Order of two Bloch levels at Γ in a simple cubic lattice with space group Pn3̄

A particle in the infinite continuum has H = −∇² + V, with

V = −4 C₁ + 0.6 C₂
C₁ = cos x cos y cos z
C₂ = sin 3x sin y cos 2z + cyclic

Lengths are in units of a/2π and energies of (2πħ/a)²/2m, for a cube of side a. Reciprocal vectors G = (h, j, l) have integer entries, and |G|² = h² + j² + l².

At Bloch vector k = (0, 0, 0), sector A is even under (x, y, z) → (−y + π, −z + π, x), and odd under (−x, y + π, z + π). Sector B is even under (x + π, y + π, −z), and odd under (−x, y + π, z + π) and (x + π, −y, z + π). Bound their lowest levels, E_A and E_B, and Δ = E_B − E_A. “+ cyclic” adds the two images, under x → y → z → x, of all the terms before it in its sum.

Bounds are rounded outwards (lower ones down, upper ones up), and each term in a sum's upper bound is rounded up. Percentages, and bounds on Δ for this V, come from the printed numbers.

Term by term V ≥ −(4×1 + 0.6×3) = −5.8, and subdividing the cell proves V ≥ v = −4.01.

Sector A has symmetrized waves of kinetic energy 1, 3, 5, …, of which eight are needed.

function | kinetic energy t | mean square
f₁ = sin x + sin y + sin z | 1 | 3/2
f₂ = sin 2x cos y cos z + cyclic | 6 | 3/8
f₃ = cos 2x cos 2y sin z + cyclic | 9 | 3/8
f₄ = sin 3x sin y sin z + cyclic | 11 | 3/8
f₅ = sin(3x + 2z) + sin(3x − 2z) + cyclic | 13 | 3
f₆ = sin 3x cos 2y cos 2z + cyclic | 17 | 3/8
f₇ = sin 3x sin 3y sin z + cyclic | 19 | 3/8
f₈ = cos 4x sin y cos 2z + cyclic | 21 | 3/8

C₁f₁ = (1/2) f₂
C₂f₁ = (1/2) f₃ − (1/2) f₄ + (1/4) f₅ − (1/2) f₆ + (1/2) f₇ − (1/2) f₈
Vf₁ = −2 f₂ + 0.3 f₃ − 0.3 f₄ + 0.15 f₅ − 0.3 f₆ + 0.3 f₇ − 0.3 f₈

So f₁ has energy θ = 1, and squared couplings (after normalization) w₂ = 2²/4 = 1, w₃ = 0.3²/4 = 0.0225, w₄ = 0.3²/4 = 0.0225, w₅ = 0.15²×2 = 0.045, w₆ = 0.3²/4 = 0.0225, w₇ = 0.3²/4 = 0.0225 and w₈ = 0.3²/4 = 0.0225. W = V − v is nonnegative with mean 4.01 in f₁, so Cauchy–Schwarz gives W ≥ |Wf₁⟩⟨Wf₁|/⟨f₁, Wf₁⟩ (Aronszajn). This rank-one term lifts the lowest level of −∇² + v from −3.01 to at least E, for any E between that and the next level, −1.01, at which Σ w/(t + v − E) ≤ 4.01²/(E + 3.01) − 4.01. At E = −1.02 the left side is 1/3.01 + 0.0225/6.01 + 0.0225/8.01 + 0.045/10.01 + 0.0225/14.01 + 0.0225/16.01 + 0.0225/18.01 ≤ 0.333 + 0.004 + 0.003 + 0.005 + 0.002 + 0.002 + 0.002 = 0.351 and the right is at least 4.07, so E_A ≥ −1.02. V averages 0.15 in f₂, so f₁ + u f₂ has energy (1 − u + 1.5375 u²)/(1 + 0.25 u²), and u = 0.37 gives E_A ≤ 0.82.

Sector B starts at t = 1, 2, 3, …, of which eight are needed.

function | t | mean square
g₁ = cos z | 1 | 1/2
g₂ = cos x cos y | 2 | 1/4
g₃ = cos x cos y cos 2z | 6 | 1/8
g₄ = sin x cos 2y sin 2z | 9 | 1/8
g₅ = sin 3x sin y cos z | 11 | 1/8
g₆ = cos 2x sin 3y sin 2z | 17 | 1/8
g₇ = sin 3x sin y cos 3z | 19 | 1/8
g₈ = sin x cos 2y sin 4z | 21 | 1/8

C₁g₁ = (1/2) g₂ + (1/2) g₃
C₂g₁ = (1/2) g₄ + (1/2) g₅ + (1/2) g₆ + (1/2) g₇ + (1/2) g₈
Vg₁ = −2 g₂ − 2 g₃ + 0.3 g₄ + 0.3 g₅ + 0.3 g₆ + 0.3 g₇ + 0.3 g₈

Here θ = 1, and w₂ = 2²/2 = 2, w₃ = 2²/4 = 1, w₄ = 0.3²/4 = 0.0225, w₅ = 0.3²/4 = 0.0225, w₆ = 0.3²/4 = 0.0225, w₇ = 0.3²/4 = 0.0225 and w₈ = 0.3²/4 = 0.0225. Now W has mean 4.01, and E = −2.15 lies between −3.01 and −2.01. The sum is 2/0.14 + 1/4.14 + 0.0225/7.14 + 0.0225/9.14 + 0.0225/15.14 + 0.0225/17.14 + 0.0225/19.14 ≤ 14.286 + 0.242 + 0.004 + 0.003 + 0.002 + 0.002 + 0.002 = 14.541, against 4.01²/0.86 − 4.01 ≥ 14.687, so E_B ≥ −2.15. V averages 0 in g₂, so g₁ + u g₂ has energy (1 − 2 u + u²)/(1 + 0.5 u²), and u = 1 gives E_B ≤ 0.00.

So far −2.97 ≤ Δ ≤ 1.02, which leaves the order open. Now let P project on a sector's n functions of least kinetic energy, listed above or not. Ritz's upper bound ignores the rest. Schur's lower bound keeps the couplings to them, but lowers V to −4.01 among them. Aronszajn's lowers W = V + 4.01 ≥ 0 to WP(PWP)⁻¹PW, and also bounds the second level, which Temple's inequality needs.

sector | n | Ritz (upper) | Schur | Aronszajn | Temple | (upper − best lower)/splitting | time
A | 1 | 1.00 | −1.02 | −1.02 | no bound | 180% | 5 ms
A | 4 | 1.00 | 0.30 | 0.43 | 0.29 | 51% | 5 ms
A | 9 | 0.799 | 0.787 | 0.787 | 0.740 | 1.1% | 5 ms
A | 20 | 0.79053 | 0.79036 | 0.79036 | 0.78879 | 0.015% | 7 ms
A | 46 | 0.7903899 | 0.7903882 | 0.7903882 | 0.7903599 | 0.00015% | 13 ms
B | 1 | 1.00 | −2.61 | −2.15 | no bound | 281% | 5 ms
B | 3 | 0.01 | −0.74 | −0.57 | −1.77 | 52% | 5 ms
B | 7 | −0.14 | −0.57 | −0.48 | −0.73 | 30% | 6 ms
B | 17 | −0.322 | −0.335 | −0.335 | −0.374 | 1.2% | 9 ms
B | 38 | −0.3300 | −0.3327 | −0.3327 | −0.3465 | 0.24% | 17 ms
B | 86 | −0.332202 | −0.332260 | −0.332260 | −0.332845 | 0.0052% | 45 ms
B | 192 | −0.33225409 | −0.33225432 | −0.33225432 | −0.33225846 | 2.0×10⁻⁵% | 0.2 s

Hence −1.12264422 ≤ Δ ≤ −1.12264229, and B is lower. Among all the levels at this k (uncertified), E_A is band 7 and E_B is shared by bands 2 to 4.

First-order perturbation theory gives Δ = 0, missing the splitting. Second order gives 1 − 1/5 − 0.0225/8 − 0.0225/10 − 0.045/12 − 0.0225/16 − 0.0225/18 − 0.0225/20 ≈ 0.7874 for A, which is provably too low, by about 0.27% of |Δ|. For B it gives 1 − 2/1 − 1/5 − 0.0225/8 − 0.0225/10 − 0.0225/16 − 0.0225/18 − 0.0225/20 ≈ −1.2088, which is provably too low, by about 78% of |Δ|.

With λV in place of V, the two unrounded second-order sums predict Δ ≈ −1.9963 λ².

λ | predicted | certified Δ
−1 | −2.00 | [−1.10, −1.09]
0.25 | −0.125 | [−0.115, −0.114]
0.5 | −0.499 | [−0.389, −0.388]
1 | −2.00 | [−1.13, −1.12]
2 | −7.99 | [−2.75, −2.74]
4 | −31.9 | [−5.35, −5.34]